Replacing the long-range repulsion in an acyclic C₁₁H₁₃ non-Kekulé triradical by a short-range lower bound

The molecule is C₁₁H₁₃, with the SMILES [CH2]C([CH2])=CC([CH2])=CC=CC=C. Its 11 carbons, numbered in that order, have one π orbital each, and the 10 bonds are 1–2–3, 4–5–6, 7–8–9–10–11, 2–4 and 5–7. The Hamiltonian is H = −t Σ hᵢⱼ + U Σ nᵢ↑nᵢ↓ + Σ Vᵢⱼ(nᵢ − 1)(nⱼ − 1), where hᵢⱼ = Σσ (c†ᵢσ cⱼσ + h.c.) hops along a bond. Here t = 2.4 eV and U = 11.13 eV. The geometry is idealized as flat, with bonds of 1.4 Å and 120° angles; 3–2–4–5, 2–4–5–7, 4–5–7–8, 5–7–8–9, 7–8–9–10 and 8–9–10–11 are trans. The last sum has each pair of atoms once. At r Å apart, Vᵢⱼ is the Mataga–Nishimoto form U/(1 + Ur/14.4) rounded to 0.01 eV, which at the shortest distances gives 5.35 eV at 1.40 Å, 3.87 eV at 2.425 Å and 3.52 eV at 2.80 Å.

E₀ is the lowest energy of this finite Pariser–Parr–Pople model with 11 π electrons. How much of the repulsion can a short-range model keep, while staying below it as an operator?

Bounds are rounded outwards (lower ones down, upper ones up), and the uniform repulsion W is rounded down. Errors come from the printed numbers.

Up to one-body terms the repulsion is ½Σᵢⱼ Vᵢⱼnᵢnⱼ, with Vᵢᵢ = U. Some of its rows are:
atom 1: 11.13, 5.35, 3.87, 3.87, 3.52, 3.87, 2.62, 2.27, 1.87, 1.65, 1.43
atom 2: 5.35, 11.13, 5.35, 5.35, 3.87, 3.52, 2.88, 2.34, 1.95, 1.68, 1.47
atom 3: 3.87, 5.35, 11.13, 3.87, 2.88, 2.62, 2.34, 1.95, 1.68, 1.47, 1.31
atom 4: 3.87, 5.35, 3.87, 11.13, 5.35, 3.87, 3.87, 2.88, 2.34, 1.95, 1.68
atom 5: 3.52, 3.87, 2.88, 5.35, 11.13, 5.35, 5.35, 3.87, 2.88, 2.34, 1.95
atom 6: 3.87, 3.52, 2.62, 3.87, 5.35, 11.13, 3.87, 3.52, 2.62, 2.27, 1.87

Put xᵢ = nᵢ − 1, so that Σxᵢ = 0; all eigenvalues below are on such neutral vectors. If V − W is positive semidefinite on them, dropping ½x·(V − W)x can only lower the energy. This is Onsager's argument, and it leaves the repulsion W and a one-body potential. The simpler model's ground state, tried in the full H, also gives an upper bound. A uniform on-site W can be as large as V's least eigenvalue, 4.704 eV, whose charge pattern is (0.11, −0.39, 0.08, 0.43, −0.63, 0.25, 0.35, −0.23, 0.07, −0.02, −0.03). With W = 4.7 eV, the dropped term's mean in H's numerical ground state is spread over V's eigenvectors as follows.

eigenvalue v | ⟨x²⟩ along it | ½(v − 4.7)⟨x²⟩
4.704 | 0.5048 | 0.001
4.913 | 0.4729 | 0.050
5.096 | 0.4608 | 0.091
5.516 | 0.4124 | 0.168
6.441 | 0.2612 | 0.227
6.728 | 0.2111 | 0.214
7.695 | 0.2137 | 0.320
8.458 | 0.1382 | 0.260
11.820 | 0.0796 | 0.283
17.967 | 0.0268 | 0.178

A small semidefinite program then chooses, for each of three ranges, a W that is positive semidefinite on neutral vectors and makes that mean nearly least, and V − W ⪰ 0 is checked exactly after rounding. The table has each entry where some W isn't 0.

atom or pair | V | W on-site | W up to one bond | W up to two bonds
1 | 11.13 | 6.43 | 6.59 | 6.81
2 | 11.13 | 3.65 | 6.76 | 7.19
3 | 11.13 | 7.14 | 6.72 | 8.28
4 | 11.13 | 5.80 | 6.09 | 7.45
5 | 11.13 | 3.87 | 5.48 | 6.99
6 | 11.13 | 5.65 | 6.02 | 6.66
7 | 11.13 | 5.41 | 6.33 | 6.92
8 | 11.13 | 4.31 | 6.35 | 6.25
9 | 11.13 | 5.47 | 5.06 | 8.00
10 | 11.13 | 4.07 | 6.72 | 8.42
11 | 11.13 | 6.86 | 8.58 | 9.27
1–2 | 5.35 | 0 | 1.23 | 1.46
2–3 | 5.35 | 0 | 1.31 | 2.08
2–4 | 5.35 | 0 | 1.00 | 1.65
4–5 | 5.35 | 0 | 0.63 | 1.59
5–6 | 5.35 | 0 | 0.43 | 1.34
5–7 | 5.35 | 0 | 0.70 | 1.48
7–8 | 5.35 | 0 | 1.11 | 1.06
8–9 | 5.35 | 0 | 0.56 | 1.49
9–10 | 5.35 | 0 | 0.33 | 2.58
10–11 | 5.35 | 0 | 2.08 | 3.12
1–3 | 3.87 | 0 | 0 | 0.77
1–4 | 3.87 | 0 | 0 | 0.20
2–5 | 3.87 | 0 | 0 | 0.29
3–4 | 3.87 | 0 | 0 | 0.82
4–6 | 3.87 | 0 | 0 | 0.20
4–7 | 3.87 | 0 | 0 | 0.63
5–8 | 3.87 | 0 | 0 | 0.23
6–7 | 3.87 | 0 | 0 | 0.28
7–9 | 3.87 | 0 | 0 | 0.50
8–10 | 3.87 | 0 | 0 | 0.39
9–11 | 3.87 | 0 | 0 | 1.62

Each interacting model's energy is certified by Barta's inequality in Lieb's cone of spin-reflection-positive states, in about 3.4 s. The best determinant found, with Sᶻ = 3/2, gives −16.000 eV, which is 1.570 eV above the last row's upper bound. Errors are measured from that bound, as shares of this correlation energy.

W | largest eigenvalue of V − W | dropped term's mean in H's state | Σ⟨nᵢ↑nᵢ↓⟩ in the simpler model | E₀ ≥ | E₀ ≤ | lower bound's error
none (Hartree) | 17.97 | 8.330 | degenerate | −29.067 | – | 732%
uniform on-site | 13.27 | 1.792 | 1.63 | −19.606 | −17.274 | 130%
on-site | 12.74 | 1.284 | 1.55 | −19.008 | −17.380 | 92%
up to one bond | 9.77 | 0.712 | 1.48 | −18.335 | −17.510 | 49%
up to two bonds | 6.07 | 0.311 | 1.43 | −17.894 | −17.558 | 21%
all of V | 0.00 | 0.000 | 1.39 | −17.571 | −17.570 | –

Cutting V off in the fluctuations x, while keeping the one-body potential, isn't safe. Taking U alone or U and the bonds' Vᵢⱼ as W leaves least eigenvalues of −6.43 and −8.36 eV in V − W, and gives energies of about −12.056 and −17.395 eV, both above E₀.